Raising a lower bound with dressed operators: two C–H σ bonds and one C–O σ bond of methoxyamine with its C–O bond stretched to 3.70 Å

Methoxyamine (CH₅NO, SMILES CON), with its C–O bond stretched from 1.41 to 3.70 Å. Bond lengths in Å: C–H5, C–H6 1.09. We keep 6 electrons in 6 localized RHF/def2-SVP orbitals, and freeze the other 20. Filled in the mean field: 1 = σ(C–O), 2 = σ(C–H5), 3 = σ(C–H6). Empty: 4 = σ*(C–O), 5 = σ*(C–H5), 6 = σ*(C–H6).

Let a_p and b_p remove an up and a down electron from orbital p, and E_pq = a_p†a_q + b_p†b_q. Then H = Σ h_pq E_pq + ½ Σ (pq|rs) (E_pq E_rs − δ_qr E_ps) is defined by these rounded integrals, with h_pq = h_qp and (pq|rs) = (qp|rs) = (rs|pq). Any others are set to zero. That can drop small repulsion integrals, apart from their mean field, which we add to h. With that and the rounding, this H is only a model of the active space. Energies are in millihartree.
h11 = −1668, h22 = −2678, h33 = −2678, h44 = −1978, h55 = −1801, h66 = −1801, h12 = 11, h13 = 11, h14 = −385, h15 = −28, h16 = −28, h23 = −152, h24 = 25, h25 = −232, h26 = −59, h34 = 25, h35 = −59, h36 = −232, h45 = −4, h46 = −4, h56 = −15
(11|11) = 473, (11|22) = 226, (11|33) = 226, (11|44) = 362, (11|55) = 221, (11|66) = 221, (22|22) = 704, (22|33) = 410, (22|44) = 367, (22|55) = 633, (22|66) = 408, (33|33) = 704, (33|44) = 367, (33|55) = 408, (33|66) = 633, (44|44) = 415, (44|55) = 358, (44|66) = 358, (55|55) = 625, (55|66) = 405, (66|66) = 625
(12|12) = 11, (13|13) = 11, (14|14) = 185, (23|23) = 15, (24|24) = 26, (25|25) = 151, (26|26) = 19, (34|34) = 26, (35|35) = 19, (36|36) = 151, (45|45) = 21, (46|46) = 21, (56|56) = 19
(11|14) = −134, (11|15) = −16, (11|16) = −16, (11|25) = 32, (11|36) = 32, (11|45) = 14, (11|46) = 14, (22|12) = −11, (22|14) = 138, (22|15) = 29, (22|23) = 17, (22|34) = −13, (22|35) = 29, (22|36) = 92, (22|45) = −12, (22|46) = −28, (33|13) = −11, (33|14) = 138, (33|16) = 29, (33|23) = 17, (33|24) = −13, (33|25) = 92, (33|26) = 29, (33|45) = −28, (33|46) = −12, (44|14) = 33, (44|25) = 80, (44|36) = 80, (55|12) = −11, (55|14) = 132, (55|15) = 27, (55|23) = 10, (55|25) = −13, (55|35) = 22, (55|36) = 93, (55|45) = −14, (55|46) = −23, (66|13) = −11, (66|14) = 132, (66|16) = 27, (66|23) = 10, (66|25) = 93, (66|26) = 22, (66|36) = −13, (66|45) = −23, (66|46) = −14
(12|24) = 16, (12|25) = 14, (12|45) = 11, (13|34) = 16, (13|36) = 14, (13|46) = 11, (14|15) = 17, (14|16) = 17, (14|25) = 40, (14|36) = 40, (14|45) = −14, (14|46) = −14, (23|26) = 14, (23|35) = 14, (23|56) = 13, (24|34) = 13, (24|45) = 19, (25|36) = 40, (26|35) = 12, (26|56) = 16, (34|46) = 19, (35|56) = 16

E₀ is the lowest energy of this finite-basis H for 6 electrons with total spin 0. ⟨H⟩ is linear in the moments γ_pq = ⟨E_pq⟩ and Γ(pq|rs) = ⟨E_pq E_rs⟩ − δ_qr γ_ps, the spin-free one- and two-electron reduced density matrices (RDMs). As H is real, we can take the state to be real, with γ_pq = γ_qp and Γ(pq|rs) = Γ(rs|pq) = Γ(qp|sr). Minimizing ⟨H⟩ over all values of the moments that meet a chosen set of necessary conditions is a semidefinite program, and gives a lower bound (the variational 2-RDM method, or bootstrap).

Our operators are the excitations E_pq, the triplet excitations M_pq = √6 b_p†a_q, the singlet pairs S_pq = b_q a_p + b_p a_q, the triplet pairs T_pq = √6 a_q a_p, the hole pairs S† and T†, and c_p = √2 a_p and c†. The square roots only clear fractions. Averaging a state over all directions of its spin leaves γ and Γ unchanged, so we always do so, for trial states too. Then γ and Γ determine the averages of our operators' products. Normal ordering gives
⟨E_pq†E_rs⟩ = δ_pr γ_qs + Γ(qp|rs)
⟨M_pq†M_rs⟩ = 3δ_pr γ_qs − Γ(qp|rs) − 2Γ(qs|rp)
⟨S_pq†S_rs⟩ = Γ(pr|qs) + Γ(ps|qr)
⟨T_pq†T_rs⟩ = Γ(pr|qs) − Γ(ps|qr)
⟨c_p†c_q⟩ = γ_pq
For holes, replace γ_pq by 2δ_pq − γ_pq, and add 2δ_pq w_rs + 2δ_rs w_pq − δ_ps w_rq − δ_rq w_ps to each Γ(pq|rs), where w = δ − γ.

The N-representability conditions that we impose are:
- Sum rules, two for the number of electrons and one for the total spin: Σ γ_pp = 6, Σ_r Γ(pq|rr) = 5γ_pq and Σ_r Γ(pr|rq) = −γ_pq.
- Box bounds: 0 ≤ γ_pp ≤ 2, 0 ≤ Γ(pp|qq) ≤ 4, and any other γ is within ±1 and Γ within ±2.
- ⟨A†A⟩ ≥ 0 for each single operator A above.
- The square O†O has ⟨O†O⟩ ≥ 0 for every real combination O of the operators in a chosen basis, so that their moment matrix ⟨A†B⟩ is positive semidefinite. It has a block for each type of operator, and the constant 1 counts as type E. Complete blocks give the P (S, T), Q (S†, T†) and G (E, M) conditions.

This H is small enough to diagonalize, so we do that first. To make a trial state, we take the main kets of the exact lowest state, and optimize and round their amplitudes. This trial state, which we don't normalize, gives an upper bound. In its kets, pq creates the singlet pair a_p†b_q† + a_q†b_p†, and pp creates a_p†b_p†.
ψ = 200|11 22 33⟩ − 114|22 33 44⟩ + 49|14 22 33⟩ − 18|11 22 66⟩ − 18|11 33 55⟩ − 13|22 33 45⟩ − 13|22 33 46⟩ + 10|22 44 66⟩ + 10|33 44 55⟩ + 5|15 22 33⟩ + 5|16 22 33⟩ + 5|22 36 44⟩ + 5|25 33 44⟩ − 4|11 22 36⟩ − 4|11 25 33⟩ − 4|11 25 36⟩ − 4|14 22 66⟩ − 4|14 33 55⟩ + 3|11 23 44⟩ + 3|12 33 45⟩ + 3|13 22 46⟩ − 3|14 22 36⟩ − 3|14 25 33⟩ − 2|11 26 35⟩ + 2|11 55 66⟩ − 2|22 33 56⟩ + 2|25 36 44⟩ − |11 22 55⟩ − |11 23 55⟩ − |11 23 66⟩ − |11 33 66⟩ + |14 23 56⟩ + |15 33 44⟩ + |16 22 44⟩ + |22 36 45⟩ + |22 45 66⟩ + |25 33 46⟩ + |26 35 44⟩ + |33 46 55⟩ − |44 55 66⟩
Its energy is U ≈ −8938.970, and its correlation energy, counted from its first ket, is 146. The orbitals hold 1.45, 1.98, 1.98, 0.54, 0.03 and 0.03 electrons, each rounded separately. By the gap we mean U minus the lower bound, and by a gain or loss a rise or fall of the lower bound. We also solve with complete blocks beforehand, and use that bound and E₀ to judge our progress and decide when to stop.

We start with the operators that come nearest to annihilating ψ, those whose ⟨A†A⟩ in ψ is under 0.3 times its average over all states with this number and spin:
Block E: E15, E16, E21, E23, E24, E25, E26, E31, E32, E34, E35, E36, E45, E46, E55, E56, E65, E66
Block M: all but M12, M13, M14, M41, M42, M43, M51, M52, M53, M54, M61, M62, M63 and M64
Block S: all but S11, S12, S13, S22, S23, S24, S33, S34 and S44
Block S†: S12†, S13†, S22†, S23†, S24†, S25†, S26†, S33†, S34†, S35†, S36†
Block T: all but T12, T13, T23, T24 and T34
Block T†: all but T15†, T16†, T45†, T46† and T56†
Block c: c5, c6
Block c†: c2†, c3†
The bound is then −13032.

The solver's cost grows with the size of the moment matrix, so here we add dressed operators: fixed combinations of up to 4 terms, each of which takes only one row. To find candidates, we take the matrix that each block would have if it were complete, as 1 − θ times its value at the minimizer plus θ times its value in ψ. We search it for small submatrices with a negative eigenvalue, and round the lowest eigenvectors of the most promising. There are three ways to use each: imposing only its own square, adding it to the basis as one operator, so that it can mix with the others in its block, and adding each of its terms separately. Each way includes the one before. At each step we try each candidate as one operator, and keep the one that gains most. Afterwards we compare the three ways for the winner and a random sample of the others. Choices are made before rounding, and ties or very near ties are broken arbitrarily. Gains, losses and computed bounds follow from the rounded gaps, so a very small gain or loss shows as zero. Moments, matrix entries, weights and other diagnostics are each rounded from unrounded values, so they can disagree in the last digits, or show as zero when small. Numbers are computed in floating point unless they are called proved. Proved bounds are rounded outwards, and the windows between them come from the printed numbers, as do percentages. By the minimizer we mean the optimal moments, taken near their analytic centre if they aren't unique.

The dual solution is a certificate: it writes ⟨H⟩ as the bound plus nonnegative terms, such as weighted squares. A term's slack is its value in ψ, so the slacks add up to the gap and show where the bound, or ψ, falls short. In a tight certificate, an operator's square can therefore have a large weight only if the operator nearly annihilates ψ. A certificate's split into squares isn't unique, so squares that we quote in different places can come from different splits.

Step 1. The gap is 4093. We try 33 candidates, and show 6.
Slack in each block or other part of the certificate, leaving out any that rounds to zero: box bounds 3922, single operators 127, E 7, M 21, S 5, S† 7, T 3, T† 1.
The off-diagonal moments that lower the minimizer's energy most, relative to ψ, are Γ(14|22) = −2 (0.27 in ψ; coefficient 276 in ⟨H⟩, counting every term with this moment), Γ(14|33) = −2 (0.27 in ψ; coefficient 276 in ⟨H⟩), Γ(11|14) = 2 (0.33 in ψ; coefficient −268 in ⟨H⟩) and Γ(22|36) = −2 (−0.11 in ψ; coefficient 184 in ⟨H⟩).
The minimizer has γ45 = 1.00 (0.06 in ψ; coefficient −8 in ⟨H⟩), γ25 = −0.85 (−0.05 in ψ; coefficient −464 in ⟨H⟩), γ24 = 0.96 (0.00 in ψ; coefficient 50 in ⟨H⟩), γ22 = 1.30, γ44 = 1.37 and γ55 = 0.30. For O = c5 + 0.7 c2 − 0.7 c4,
⟨O†O⟩ = γ55 + 0.49γ22 + 0.49γ44 + 1.4γ25 − 1.4γ45 − 0.98γ24 = 0.30 + 0.64 + 0.67 − 1.19 − 1.40 − 0.94 = −1.92, against 1.1 in ψ.
θ | O | ⟨O†O⟩ | in ψ | gain from its square | as one operator | as separate terms
0 | E41 + 0.9 E14 + 0.9 E25 + 0.8 E44 | −19 | 0.8 | 880 | 1785 | 2177
0.7 | S11† + 0.8 S44† + 0.7 S22† + 0.7 S33† | −27 | 0.2 | 135 | 419 | 561
0.7 | S14† − 0.9 S11† | −10 | 0.2 | 819 | 832 | 991
0.7 | T36 + 0.8 T35 − 0.7 T34 | −6.1 | 0.44 | 208 | 316 | 316
0 | T12† − 0.9 T15† | −4.9 | 1.2 | 116 | 222 | 222
0 | c5 + 0.7 c2 − 0.7 c4 | −1.9 | 1.1 | 4 | 6 | 147
We keep E41 + 0.9 E14 + 0.9 E25 + 0.8 E44. To see why E14 and E41 go together, note that E14|22 33 44⟩ = E41|11 22 33⟩. These kets have amplitudes −114 and 200 in ψ, so they cancel in E14 + 0.57 E41. Its square averages to 0.24 in ψ, against 0.62 for E14 alone.

Step 2. The gap is 2308. We try 33 candidates, and show 4.
Slack by part: box bounds 2115, single operators 97, E 54, M 26, S 5, S† 5, T 2, T† 4.
Terms with most slack, taking at most one from each block: 151(2 + Γ(25|25)) has 276; 151(2 + Γ(36|36)) has 276; 114(2 − Γ(11|14)) has 190.
Off the diagonal, the energy is lowered most by γ14 = 0.81 (0.14 in ψ; coefficient −770 in ⟨H⟩), Γ(11|14) = 2 (0.33 in ψ; coefficient −268 in ⟨H⟩) and Γ(22|36) = −2 (−0.11 in ψ; coefficient 184 in ⟨H⟩).
The minimizer has γ34 = 0.98 (0.00 in ψ; coefficient 50 in ⟨H⟩) and γ45 = 0.99 (0.06 in ψ; coefficient −8 in ⟨H⟩). For A = c4†, B = c3†, C = c5† and D = c2†,
⟨A†A⟩ = 2 − γ44 = 0.47
⟨A†B⟩ = −γ34 = −0.98, ⟨B†B⟩ = 2 − γ33 = 0.93
⟨A†C⟩ = −γ45 = −0.99, ⟨B†C⟩ = −γ35 = −1, ⟨C†C⟩ = 2 − γ55 = 1.44
⟨A†D⟩ = −γ24 = −0.98, ⟨B†D⟩ = −γ23 = −0.35, ⟨C†D⟩ = −γ25 = 0.76, ⟨D†D⟩ = 2 − γ22 = 0.93
So O = A + 0.8B + 0.6C + 0.4D has ⟨O†O⟩ = −2.6, against 2.1 in ψ.
θ | O | ⟨O†O⟩ | in ψ | gain from its square | as one operator | as separate terms
0 | S33 + S66 | −7.3 | 3.3 | 227 | 404 | 404
0 | T14† + 0.9 T46† + 0.8 T16† | −13 | 3.8 | 103 | 146 | 229
0 | c1 − c4 + c5 + c6 | −5.3 | 1.6 | 77 | 77 | 119
0 | c4† + 0.8 c3† + 0.6 c5† + 0.4 c2† | −2.6 | 2.1 | 3 | 8 | 8
We keep S33 + S66. Since S66 takes an electron from the nearly empty σ*(C–H6), it nearly annihilates ψ, and its square averages to only 0.031 there.

Step 3. The gap is 1904. We try 33 candidates, and show 4.
The minimizer has Γ(25|25) = −2 (−0.17 in ψ; coefficient 151 in ⟨H⟩), Γ(22|22) = 0.19 (1.97 in ψ) and Γ(55|55) = 0.08. For O = S22 + S55,
⟨O†O⟩ = 2Γ(22|22) + 2Γ(55|55) + 4Γ(25|25) = 0.38 + 0.16 − 8.00 = −7.46, against 3.3 in ψ.
θ | O | ⟨O†O⟩ | in ψ | gain from its square | as one operator | as separate terms
0.7 | E25 + 0.8 E36 + 0.7 E52 + 0.6 E44 | −8.8 | 0.94 | 46 | 85 | 714
0 | S22 + S55 | −7.5 | 3.3 | 237 | 421 | 421
0 | T12 + T24 − 0.9 T25 − 0.8 T26 | −23 | 4.7 | 164 | 181 | 303
0.7 | T14† + 0.6 T15† + 0.4 T45† | −7.0 | 0.93 | 129 | 168 | 241
We keep S22 + S55. Since S55 takes an electron from the nearly empty σ*(C–H5), it nearly annihilates ψ, and its square averages to only 0.031 there.

Step 4. The gap is 1483. We try 33 candidates, and show 6.
Slack by part: box bounds 1173, single operators 44, E 71, M 22, S 161, S† 4, T 4, T† 4.
Terms with most slack: 80(2 + Γ(25|36)) has 156; 60(2 − Γ(22|46)) has 112.
Off the diagonal, the energy is lowered most by γ14 = 1 (0.14 in ψ; coefficient −770 in ⟨H⟩), Γ(11|14) = 2 (0.33 in ψ; coefficient −268 in ⟨H⟩) and Γ(25|44) = −1.89 (−0.05 in ψ; coefficient 160 in ⟨H⟩).
The minimizer has Γ(12|12) = −2 (0.00 in ψ; coefficient 11 in ⟨H⟩), Γ(24|24) = −2 (0.00 in ψ; coefficient 26 in ⟨H⟩), Γ(14|14) = −2 (−0.78 in ψ; coefficient 185 in ⟨H⟩), γ11 = 1.38, γ22 = 1.35, γ44 = 1.10, Γ(11|11) = 0.77, Γ(22|22) = 0.81 and Γ(44|44) = 0.79. For O = S11† + S22† + 0.9 S44†,
⟨O†O⟩ = [4 − 4γ11 + 2Γ(11|11)] + [4 − 4γ22 + 2Γ(22|22)] + 0.81[4 − 4γ44 + 2Γ(44|44)] + 4Γ(12|12) + 3.6Γ(14|14) + 3.6Γ(24|24) = 0.02 + 0.22 + 0.96 − 8.00 − 7.20 − 7.20 = −21.20, against 0.4 in ψ.
θ | O | ⟨O†O⟩ | in ψ | gain from its square | as one operator | as separate terms
0 | E14 − 0.8 E11 + 0.8 E41 | −8.0 | 1.0 | 180 | 386 | 632
0 | M35 − 0.8 M62 | −7.1 | 3.6 | 103 | 124 | 124
0 | S11† + S22† + 0.9 S44† | −21 | 0.4 | 78 | 151 | 283
0 | T34 + 0.9 T13 − 0.9 T36 − 0.8 T35 | −20 | 3.9 | 167 | 180 | 293
0 | c4 − 0.9 c1 − 0.9 c5 − 0.9 c6 | −5.6 | 1.3 | 112 | 112 | 183
0 | c4† + 0.8 c2† + 0.8 c3† | −1.7 | 1.5 | 2 | 2 | 2
We keep E14 − 0.8 E11 + 0.8 E41.

Step 5. The gap is 1097. We try 30 candidates, and show 6.
Slack by part: box bounds 708, single operators 63, E 119, M 25, S 172, S† 5, T 3, T† 2.
Off the diagonal, the energy is lowered most by Γ(14|22) = −1.30 (0.27 in ψ; coefficient 276 in ⟨H⟩), Γ(14|33) = −1.30 (0.27 in ψ; coefficient 276 in ⟨H⟩), Γ(11|14) = 1.87 (0.33 in ψ; coefficient −268 in ⟨H⟩) and Γ(25|44) = −2 (−0.05 in ψ; coefficient 160 in ⟨H⟩).
The minimizer has Γ(22|46) = 2 (0.12 in ψ; coefficient −56 in ⟨H⟩), Γ(46|46) = −2 (0.00 in ψ; coefficient 21 in ⟨H⟩), γ22 = 1.30, γ44 = 0.81, γ66 = 0.50, Γ(22|22) = 0.83 and Γ(46|64) = −0.10. For O = E46 + 0.9 E64 − 0.8 E22,
⟨O†O⟩ = [γ66 + Γ(46|64)] + 0.81[γ44 + Γ(46|64)] + 0.64[γ22 + Γ(22|22)] + 1.8Γ(46|46) − 3.04Γ(22|46) = 0.40 + 0.58 + 1.36 − 3.60 − 6.08 = −7.34, against 2.6 in ψ.
θ | O | ⟨O†O⟩ | in ψ | gain from its square | as one operator | as separate terms
0 | E46 + 0.9 E64 − 0.8 E22 | −7.3 | 2.6 | 82 | 341 | 394
0.7 | E21 + E45 + 0.9 E12 + 0.8 E54 | −12 | 0.7 | 73 | 118 | 168
0 | M14 + 0.9 M11 + 0.8 M41 − 0.5 M44 | −33 | 4.3 | 22 | 193 | 316
0.7 | S44 + 0.9 S55 + 0.9 S66 | −12 | 0.9 | 72 | 333 | 333
0 | S11† − S14† | −9.4 | 0.33 | 36 | 75 | 89
0.7 | T25 − 0.8 T24 + 0.8 T26 | −6.8 | 0.62 | 122 | 146 | 146
We keep E46 + 0.9 E64 − 0.8 E22.

Step 6. The gap is 756. We try 24 candidates, and show 5.
Slack by part: box bounds 516, single operators 43, E 79, M 12, S 97, S† 5, T 3, T† 1.
Off the diagonal, the energy is lowered most by Γ(11|14) = 1.89 (0.33 in ψ; coefficient −268 in ⟨H⟩), Γ(14|33) = −1.05 (0.27 in ψ; coefficient 276 in ⟨H⟩) and Γ(14|22) = −0.86 (0.27 in ψ; coefficient 276 in ⟨H⟩).
The minimizer has Γ(12|54) = −2 (−0.03 in ψ; coefficient 22 in ⟨H⟩) and Γ(11|25) = 2 (−0.06 in ψ; coefficient 64 in ⟨H⟩). For A = T24†, B = T15†, C = T12† and D = T45†,
⟨A†A⟩ = 6 − 3γ22 − 3γ44 + Γ(22|44) − Γ(24|42) = 0.41
⟨A†B⟩ = Γ(12|54) − Γ(14|52) = −2.43, ⟨B†B⟩ = 6 − 3γ11 − 3γ55 + Γ(11|55) − Γ(15|51) = 2.52
⟨A†C⟩ = 3γ14 + Γ(12|24) − Γ(14|22) = −0.18, ⟨B†C⟩ = −3γ25 + Γ(11|25) − Γ(12|51) = 2.96, ⟨C†C⟩ = 6 − 3γ11 − 3γ22 + Γ(11|22) − Γ(12|21) = 0.16
⟨A†D⟩ = 3γ25 + Γ(24|45) − Γ(25|44) = 2.32, ⟨B†D⟩ = −3γ14 + Γ(14|55) − Γ(15|54) = 1.36, ⟨C†D⟩ = Γ(14|25) − Γ(15|24) = 1.15, ⟨D†D⟩ = 6 − 3γ44 − 3γ55 + Γ(44|55) − Γ(45|54) = 2.40
So O = A + 0.9B − 0.6C − 0.5D has ⟨O†O⟩ = −7.1, against 2.7 in ψ.
θ | O | ⟨O†O⟩ | in ψ | gain from its square | as one operator | as separate terms
0 | E25 + 0.7 E44 + 0.7 E63 | −5.3 | 1.3 | 30 | 61 | 219
0.7 | S44 + 0.7 S14 + 0.7 S55 + 0.4 S22 | −14 | 0.9 | 66 | 187 | 187
0.7 | S11† − S14† | −7.8 | 0.33 | 13 | 42 | 82
0 | T24† + 0.9 T15† − 0.6 T12† − 0.5 T45† | −7.1 | 2.7 | 9 | 22 | 35
0.7 | T12† − 0.4 T15† | −1.8 | 0.22 | 12 | 33 | 33
We keep S44 + 0.7 S14 + 0.7 S55 + 0.4 S22.

Step 7. The gap is 569. We try 25 candidates, and show 6.
Terms with most slack: 80(2 + Γ(25|36)) has 156; the square of S66 + 0.98 S55 + 0.73 S25 + 0.68 S36 + … with weight 33 has 63.
The minimizer has Γ(12|54) = −2 (−0.03 in ψ; coefficient 22 in ⟨H⟩) and Γ(14|14) = −1.86 (−0.78 in ψ; coefficient 185 in ⟨H⟩). For A = M14, B = M25, C = M41 and D = M63,
⟨A†A⟩ = 3γ44 − 2Γ(11|44) − Γ(14|41) = 0.81
⟨A†B⟩ = −2Γ(12|54) − Γ(14|52) = 3.41, ⟨B†B⟩ = 3γ55 − 2Γ(22|55) − Γ(25|52) = 0.46
⟨A†C⟩ = −3Γ(14|14) = 5.58, ⟨B†C⟩ = −Γ(14|25) − 2Γ(15|24) = −0.99, ⟨C†C⟩ = 3γ11 − 2Γ(11|44) − Γ(14|41) = 0.36
⟨A†D⟩ = −Γ(14|36) − 2Γ(16|34) = −0.59, ⟨B†D⟩ = −Γ(25|36) − 2Γ(26|35) = 6, ⟨C†D⟩ = −2Γ(13|64) − Γ(14|63) = 0.80, ⟨D†D⟩ = 3γ33 − 2Γ(33|66) − Γ(36|63) = 4.97
So O = A − 0.9B − 0.9C + 0.6D has ⟨O†O⟩ = −23, against 2.6 in ψ.
θ | O | ⟨O†O⟩ | in ψ | gain from its square | as one operator | as separate terms
0.7 | E21 + 0.8 E12 + 0.7 E45 + 0.4 E54 | −5.8 | 0.40 | 40 | 80 | 91
0 | M14 − 0.9 M25 − 0.9 M41 + 0.6 M63 | −23 | 2.6 | 11 | 39 | 159
0 | S56 + 0.8 S23 | −5.3 | 1.2 | 79 | 140 | 140
0 | S11 + 0.6 S44 + 0.5 S22 + 0.5 S33 | −11 | 3.2 | 52 | 70 | 70
0 | T15 − 0.6 T12 + 0.5 T24 | −4.6 | 2.3 | 15 | 18 | 24
0 | T15 − 0.7 T12 | −2.4 | 2.3 | 10 | 19 | 19
We keep S56 + 0.8 S23.

Step 8. The gap is 429. We try 26 candidates, and show 6.
Slack by part: box bounds 217, single operators 15, E 57, M 13, S 117, S† 5, T 3, T† 2.
Off the diagonal, the energy is lowered most by Γ(14|33) = −0.94 (0.27 in ψ; coefficient 276 in ⟨H⟩), Γ(25|44) = −1.92 (−0.05 in ψ; coefficient 160 in ⟨H⟩), Γ(14|22) = −0.80 (0.27 in ψ; coefficient 276 in ⟨H⟩) and Γ(14|14) = −1.73 (−0.78 in ψ; coefficient 185 in ⟨H⟩).
The minimizer has Γ(12|12) = −2 (0.00 in ψ; coefficient 11 in ⟨H⟩), Γ(11|11) = 0 (1.36 in ψ), γ11 = 1, γ22 = 1.78 and Γ(22|22) = 1.56. For O = S11† + S22†,
⟨O†O⟩ = [4 − 4γ11 + 2Γ(11|11)] + [4 − 4γ22 + 2Γ(22|22)] + 4Γ(12|12) = 0.00 + 0.00 − 8.00 = −8.00, against 1.0 in ψ.
θ | O | ⟨O†O⟩ | in ψ | gain from its square | as one operator | as separate terms
0.7 | E21 + 0.8 E12 + 0.7 E45 + 0.4 E54 | −5.8 | 0.40 | 40 | 82 | 94
0 | E25 + 0.7 E63 | −1.8 | 0.91 | 72 | 113 | 113
0.7 | S44 + 0.9 S11 + 0.3 S22 + 0.3 S33 | −10 | 1.0 | 45 | 69 | 69
0 | S11† + S22† | −8.0 | 1.0 | 22 | 45 | 45
0.7 | T15 − T45 + 0.7 T24 | −5.3 | 0.67 | 13 | 22 | 22
0.7 | T12† − 0.8 T24† − 0.7 T15† − 0.5 T14† | −5.7 | 0.58 | 16 | 24 | 24
We keep E25 + 0.7 E63.

Step 9. The gap is 316. We try 26 candidates, and show 5.
Terms with most slack: the square of S55 + 0.68 S66 + 0.61 S25 + 0.57 S22 + … with weight 39 has 56; 22(2 + Γ(12|54)) has 43.
Off the diagonal, the energy is lowered most by Γ(25|44) = −1.96 (−0.05 in ψ; coefficient 160 in ⟨H⟩), Γ(14|33) = −0.82 (0.27 in ψ; coefficient 276 in ⟨H⟩) and Γ(14|22) = −0.67 (0.27 in ψ; coefficient 276 in ⟨H⟩).
The minimizer has Γ(12|54) = −2 (−0.03 in ψ; coefficient 22 in ⟨H⟩), γ22 = 1.80, γ55 = 0.16, Γ(12|21) = −0.75 and Γ(45|54) = −0.08. For O = E45 + 0.8 E12,
⟨O†O⟩ = [γ55 + Γ(45|54)] + 0.64[γ22 + Γ(12|21)] + 1.6Γ(12|54) = 0.08 + 0.67 − 3.20 = −2.45, against 0.33 in ψ.
θ | O | ⟨O†O⟩ | in ψ | gain from its square | as one operator | as separate terms
0 | E12 + 0.9 E45 + 0.8 E21 | −5.5 | 0.52 | 38 | 88 | 88
0 | E45 + 0.8 E12 | −2.5 | 0.33 | 34 | 88 | 88
0.7 | M14 − 0.7 M41 − 0.5 M25 | −10 | 0.1 | 19 | 42 | 77
0 | S11 + 0.9 S44 | −6.4 | 0.65 | 22 | 73 | 73
0.7 | S44 + 0.8 S11 | −5.5 | 0.15 | 22 | 73 | 73
We keep E12 + 0.9 E45 + 0.8 E21.

If a square averages to −v at the minimizer, forcing it up to zero should raise the bound by about kv²/2, where k is its stiffness. A new operator often gains more than that, since it allows other squares too. One extra solve gives the stiffness of every square: 1/k = gᵀ(∇²Φ)⁻¹g, where g is the gradient of that average with respect to the independent moments, and Φ = −μ Σ log det is the interior-point solver's barrier, summed over the blocks and scalar inequalities, at the central path's point with μ = gap/200. These estimates can be a poor guide, so we leave them out at steps where box bounds account for much of the gap.

Step 10. The gap is 228.1. We try 24 candidates, and show 6.
The minimizer has Γ(14|63) = 0.71 (0.03 in ψ; coefficient 80 in ⟨H⟩) and Γ(11|36) = 0.54 (−0.06 in ψ; coefficient 64 in ⟨H⟩). For A = T16, B = T13 and C = T34,
⟨A†A⟩ = Γ(11|66) − Γ(16|61) = 0.21
⟨A†B⟩ = Γ(11|36) − Γ(13|61) = 0.61, ⟨B†B⟩ = Γ(11|33) − Γ(13|31) = 2.53
⟨A†C⟩ = Γ(13|64) − Γ(14|63) = −1.07, ⟨B†C⟩ = Γ(13|34) − Γ(14|33) = 1.15, ⟨C†C⟩ = Γ(33|44) − Γ(34|43) = 2.93
So O = A − 0.4B + 0.4C has ⟨O†O⟩ = −0.63, against 1.1 in ψ.
θ | O | ⟨O†O⟩ | in ψ | k | kv²/2 | gain from its square | as one operator | as separate terms
0.7 | M14 − 0.8 M41 | −7.0 | 0.26 | 0.90 | 22 | 18.4 | 35.5 | 46.2
0.7 | S44 + 0.8 S11 | −4.7 | 0.15 | 1.9 | 21 | 17.1 | 48.6 | 48.6
0.7 | S44 + 0.8 S11 + 0.2 S33 | −6.0 | 0.31 | 1.7 | 31 | 25.5 | 48.6 | 48.6
0 | S11† + 0.8 S33† + 0.7 S44† | −11 | 0.1 | 1.6 | 97 | 35.4 | 51.7 | 63.3
0 | T16 − 0.4 T13 + 0.4 T34 | −0.63 | 1.1 | 3.1 | 0.6 | 0.6 | 4.3 | 10.6
0.7 | T14† − 0.7 T12† + 0.3 T15† + 0.1 T16† | −0.80 | 0.053 | 24 | 7.7 | 8.1 | 10.5 | 19.2
We keep S11† + 0.8 S33† + 0.7 S44†. Note that S11†|22 33 44⟩ = S44†|11 22 33⟩. These kets have amplitudes −114 and 200 in ψ, so they cancel in S11† + 0.57 S44†. Its square averages to 0.051 in ψ, against 0.93 for S11† alone.

Step 11. The gap is 176.4. We try 25 candidates, and show 5.
Slack by part: E 70, M 11, S 85, S† 7, T 2, T† 1.
θ | O | ⟨O†O⟩ | in ψ | k | kv²/2 | gain from its square | as one operator | as separate terms
0.7 | E45 − 0.9 E25 + 0.6 E11 − 0.5 E33 | −1.4 | 0.19 | 10 | 10 | 11.1 | 42.0 | 76.7
0.7 | S45 + 0.4 S46 + 0.3 S11 + 0.2 S24 | −0.75 | 0.14 | 36 | 10 | 9.6 | 16.3 | 21.7
0.7 | S14† − 0.9 S11† + 0.6 S33† − 0.3 S44† | −3.0 | 0.05 | 14 | 63 | 31.6 | 66.6 | 70.6
0.7 | T36 + 0.9 T46 + 0.7 T35 − 0.4 T34 | −0.92 | 0.092 | 8.8 | 3.7 | 5.0 | 10.1 | 10.1
0.7 | T14† + 0.2 T15† + 0.1 T16† | −0.34 | 0.016 | 120 | 6.9 | 6.7 | 11.5 | 17.0
We keep S14† − 0.9 S11† + 0.6 S33† − 0.3 S44†. Note that S14†|14 22 33⟩ = −S11†|22 33 44⟩. These kets have amplitudes 49 and −114 in ψ, so they cancel in S14† − 0.43 S11†. Its square averages to 0.016 in ψ, against 0.18 for S14† alone.

Step 12. The gap is 109.8. We try 26 candidates, and show 5.
Slack by part: E 45, M 11, S 43, S† 9, T 1, T† 1.
Terms with most slack: the square of S55 + 0.3 S22 + 0.26 S25 + 0.19 S66 + … with weight 125 has 21; the square of E25 + 0.93 E36 + 0.87 E14 + 0.73 E41 + … with weight 57 has 19.
Off the diagonal, the energy is lowered most by Γ(25|33) = −0.39 (−0.11 in ψ; coefficient 184 in ⟨H⟩), Γ(22|36) = −0.37 (−0.11 in ψ; coefficient 184 in ⟨H⟩), Γ(14|33) = 0.11 (0.27 in ψ; coefficient 276 in ⟨H⟩) and Γ(25|25) = −0.47 (−0.17 in ψ; coefficient 151 in ⟨H⟩).
The minimizer has Γ(14|52) = −0.49 (0.03 in ψ; coefficient 80 in ⟨H⟩) and Γ(14|25) = 0.48 (−0.05 in ψ; coefficient 80 in ⟨H⟩). For A = M25, B = M14, C = M41 and D = M52,
⟨A†A⟩ = 3γ55 − 2Γ(22|55) − Γ(25|52) = 0.38
⟨A†B⟩ = −2Γ(12|54) − Γ(14|52) = 0.85, ⟨B†B⟩ = 3γ44 − 2Γ(11|44) − Γ(14|41) = 2.05
⟨A†C⟩ = −Γ(14|25) − 2Γ(15|24) = −0.48, ⟨B†C⟩ = −3Γ(14|14) = 2.27, ⟨C†C⟩ = 3γ11 − 2Γ(11|44) − Γ(14|41) = 3.11
⟨A†D⟩ = −3Γ(25|25) = 1.42, ⟨B†D⟩ = −Γ(14|25) − 2Γ(15|24) = −0.48, ⟨C†D⟩ = −2Γ(12|54) − Γ(14|52) = 0.85, ⟨D†D⟩ = 3γ22 − 2Γ(22|55) − Γ(25|52) = 5.47
So O = A − 0.8B + 0.6C − 0.4D has ⟨O†O⟩ = −2.3, against 0.72 in ψ.
θ | O | ⟨O†O⟩ | in ψ | k | kv²/2 | gain from its square | as one operator | as separate terms
0.7 | E15 − 0.7 E25 − 0.3 E14 | −0.19 | 0.047 | 22 | 0.4 | 0.4 | 8.2 | 8.2
0 | M25 − 0.8 M14 + 0.6 M41 − 0.4 M52 | −2.3 | 0.72 | 0.019 | 0.1 | 0.0 | 0.2 | 17.8
0.7 | M25 − 0.8 M14 + 0.5 M41 − 0.2 M52 | −1.9 | 0.12 | 0.036 | 0.1 | 0.0 | 0.0 | 17.8
0 | S11† + 0.6 S44† + 0.6 S45† + 0.4 S46† | −1.2 | 0.44 | 10 | 7.2 | 11.4 | 20.3 | 22.2
0 | T14† + 0.4 T15† + 0.2 T16† + 0.2 T45† | −0.43 | 0.27 | 64 | 5.9 | 7.3 | 8.5 | 13.9
We keep S11† + 0.6 S44† + 0.6 S45† + 0.4 S46†.

With 12 dressed operators, the bound is −9028.5 and the gap is 89.5. We stop here to keep the program small. The operators' squares alone would leave a gap of 1909, and their separate terms (17 new operators) would leave 66.2.
For comparison, a greedy search with up to 12 plain operators picks these, with the gap after each: M14 → 2936; E41 → 2496; E52 → 1934; S33 → 1501; E14 → 1145; E44 → 845; E42 → 684; S44 → 541; S11 → 425; S22 → 327; S23 → 268.2; E11 → 240.7.

Completing every block, which gives all of P, Q and G, would leave a gap of 7.09. Adding the T1 and T2 conditions as well, ⟨O†O + OO†⟩ ≥ 0 for every cubic O, would leave 1.166.

The sum-of-squares certificate for the conditions that we chose, rounded to rational numbers and verified in exact arithmetic, proves E₀ ≥ −9028.5. These are some of its main squares:
weight | operator | slack
153 | S55 + 0.25 S22 + 0.17 S15 + 0.08 S66 + … | 15
120 | S66 + 0.21 S16 + 0.21 S33 + 0.09 S26 + … | 7
89 | S14† − 0.74 S11† + 0.21 S25† − 0.17 S44† + … | 1
82 | E36 + 0.79 E25 + 0.34 E14 + 0.33 E41 + … | 11
67 | S56 + 0.3 S46 + 0.3 S26 + 0.29 S35 + … | 3
41 | E11 − 0.92 E14 − 0.84 E65 + 0.74 E64 + … | 10
Note that S66|11 22 66⟩ = S33|11 22 33⟩. These kets have amplitudes −18 and 200 in ψ, so they cancel in S66 + 0.09 S33. Its square averages to 0.00061 in ψ, against 0.031 for S66 alone.

With the trial state, we have proved −9028.5 ≤ E₀ ≤ −8938.9, a window of 89.6, or 61% of ψ's correlation energy. Our earlier diagonalization gave E₀ ≈ −8940.0, so the lower bound is off by 88.5 and the upper by 1.1.